Delsarte–Yudin and Cohn–Woo three-point bounds for 54 particles on the sphere S⁷ with the Coulomb repulsion 1/r

N = 54 classical particles lie on the unit sphere in ℝ⁸, and r is the chord between two. The energy E sums 1/r over all 1431 pairs, and E₀ is its minimum.

Bounds are rounded outwards (lower ones down, upper ones up). The percentages that pairs and triples leave or close come from the printed bounds, and shares of the slack are rounded so that they add up.

With t = x·y = 1 − r²/2, a pair has f(t) = 1/(2 − 2t)^(1/2). The zonal polynomials of S⁷ are P₁ = t, P₂ = (8t² − 1)/7, P₃ = (10t³ − 3t)/7, P₄ = (40t⁴ − 20t² + 1)/21, P₅ = (56t⁵ − 40t³ + 5t)/21, … By the addition theorem, each structure factor S_k = 1 + (1/27) Σ_pairs P_k(t) is a sum of squares. For h = Σ c_k P_k,
E = 1458 c₀ − 27 h(1) + Σ_pairs (f − h) + 27 Σ_(k≥1) c_k S_k,
so E₀ ≥ 1458 c₀ − 27 h(1) if h ≤ f and c₁, c₂, … ≥ 0.

Where should h touch f? The uniform moments are ⟨t^j⟩ = 0, 1/8, 0, 3/80, 0, … If S₁ to S_m vanished, a particle's 53 partners would have Σ t^j = 54⟨t^j⟩ − 1 = −1, 23/4, −1, 41/40, −1, … up to j = m. Rule m, the Gauss or Radau quadrature for these sums, puts w partners at each root t of a polynomial. As f's derivatives are nonnegative, its Hermite interpolant there is an h ≤ f. Each has c_k ≥ 0, and proves E₀ ≥ 27 Σ w f. The last column is the rule's own 1 + Σ w P_(m+1)(t), which no real configuration can make negative. All entries are calculated from the unrounded t and w.
m | polynomial | t (w) | f(t) | lower bound | S_(m+1)
1 | 53t + 1 | −0.019 (53) | 0.7005 | 1002.4 | −6.5
2 | (t + 1)(208t − 19) | −1 (5.35), 0.091 (47.65) | 0.5000, 0.7418 | 1026.5 | −6.2
3 | 180t² + 28t − 19 | −0.412 (21.83), 0.256 (31.17) | 0.5951, 0.8199 | 1040.83 | −0.50
4 | (t + 1)(190t² + 18t − 19) | −1 (0.44), −0.367 (23.26), 0.272 (29.3) | 0.5000, 0.6048, 0.8290 | 1041.520 | 1.2
At m = 5, 50t³ + 140t² + 13t − 14 has a root outside (−1, 1). Rule 4 has S₆ = 2.6, S₇ = 0.11, S₈ = 0.85, S₉ = 0.78, S₁₀ = 1.6, and nothing negative up to k = 18, so by duality those degrees add nothing.

For an explicit h of degree 4, round the nodes to −1, −0.4, −0.4, 0.3, 0.3 (doubled where h is tangent). Calculated unrounded and shown to 6 decimals, f's divided differences are
order 0: 0.5, 0.597614, 0.597614, 0.845154, 0.845154
order 1: 0.162691, 0.213434, 0.353629, 0.603682
order 2: 0.084572, 0.200278, 0.357219
order 3: 0.089005, 0.224201
order 4: 0.103997
h = 0.5 + 0.162691(t + 1) + 0.084572(t + 1)(t + 0.4) + 0.089005(t + 1)(t + 0.4)² + 0.103997(t + 1)(t + 0.4)²(t − 0.3)
= 0.705768 + 0.353224t + 0.288459t² + 0.245t³ + 0.103997t⁴
= 0.745726 + 0.426724 P₁ + 0.297901 P₂ + 0.1715 P₃ + 0.054598 P₄.
Here f − h = (t + 1)(t + 0.4)²(t − 0.3)² f⁽⁵⁾(ξ)/120 ≥ 0, h(1) = 1.696449 and E₀ ≥ 1041.46.

Could real particles follow rule 4? Call its shells A, B, C. The polynomials ℓ_a = Σ ℓ_ak P_k that are 1 on shell a and 0 on the others are 0.031 + 0.1176 P₁ + 1.0866 P₂, 0.3642 − 1.7978 P₁ − 2.1619 P₂, 0.6048 + 1.6801 P₁ + 1.0753 P₂. Sums of their products would be uniform averages, so a pair in shell c, at t, would carry 54 Σ ℓ_ak ℓ_bk P_k(t)/n_k − ℓ_a(1)δ_bc − ℓ_b(1)δ_ac triangles with the other sides a and b, where n_k = 1, 8, 35 counts harmonics. The table uses the unrounded t and ℓ, and takes each triangle on one of its sides.
ab on c | Gram determinant | count
AA on A | −4 | −0.69
AB on A | −1.869 | 2.009
AC on A | −0.529 | −1.878
BB on A | −0.539 | −7.443
BC on A | −0.009 | 28.694
CC on A | −0.297 | 2.482
BB on B | 0.497 | 6.424
BC on B | 0.73 | 15.978
CC on B | 0.662 | 12.777
CC on C | 0.818 | 18.118
The count is negative for AA on A, AC on A and BB on A. The count is positive, although a negative determinant forbids the triangle, for AB on A, BC on A and CC on A.

For three distinct particles x, y, z let u = x·y, v = x·z, p = y·z − uv and q = (1 − u²)(1 − v²). The zonal polynomials of the azimuths about x become Q₀ = 1, Q₁ = p, Q₂ = (7p² − q)/6, Q₃ = (3p³ − pq)/2, Q₄ = (33p⁴ − 18p²q + q²)/16, Q₅ = (143p⁵ − 110p³q + 15pq²)/48, … Averaged over triples, M_k[i, j] = 52⟨u^i v^j Q_k⟩ + ⟨u^(i+j) (1 − u²)^k⟩ is positive semidefinite, by the same addition theorem, and the Gram determinant requires q ≥ p². A semidefinite program adds this up to total degree D, and interval arithmetic verifies its bound.
D | moments | nearest shells t (w) with w > 0.06, uncertified | lower bound | seconds
8 | 40 | −1 (0.3), −0.85 (0.3), −0.36 (23.2), 0.27 (29.2) | 1041.596 | 0.7
10 | 66 | −1 (0.1), −0.83 (0.7), −0.37 (21), −0.17 (2.6), 0.28 (28.6) | 1041.675 | 2.4
12 | 101 | …, −0.86 (0.2), −0.55 (4.9), −0.31 (19.1), 0.11 (1.6), 0.28 (27) | 1041.728 | 5.5
14 | 146 | …, −0.58 (3), −0.34 (19.1), −0.09 (2.3), 0.18 (4.2), 0.29 (24.1) | 1041.758 | 15
16 | 203 | …, −0.39 (7.6), −0.29 (12.9), 0.09 (1.5), 0.26 (17.7), 0.32 (9.7) | 1041.765 | 50

The best of 1000 numerical descents has, numerically, 6 kinds of site (16 + 16 + 8 + 8 + 4 + 2), with t from −1 to 0.393. Its verified energy gives 1041.765 ≤ E₀ ≤ 1042.089. Random positions average 1076.90, so the correlation energy (the amount that the upper bound saves) is 34.81. Pairs alone leave 1.6% of the correlation energy. Triples close 13.4% of that at D = 8, 27.2% at D = 10, 36.6% at D = 12, 41.8% at D = 14 and 43.1% at D = 16, leaving 0.93%.

At D = 10 the gain over pairs (uncertified) falls to 84% without M₀, 17% without M₁, 40% without M₂ and 33% without M₃. It stays above 95% without any one of q ≥ p², M₄ and M₅. At D = 16, S₁ to S₆ are 0, 0.00026, 0, 0.037, 1.4, 2.1 in the relaxed optimum (where 0 means under 10⁻⁴) and 0, 0.00081, 0.0052, 0.075, 1.6, 1.6 in the trial. On the trial, the certificate's slack comes from penalized triangles (31%), M₃ (28%), M₂ (21%), M₄ (11%) and smaller terms (9%). No pair's slack can exceed the gap, so interval bounds on it show that a ground state has every r ≥ 0.26.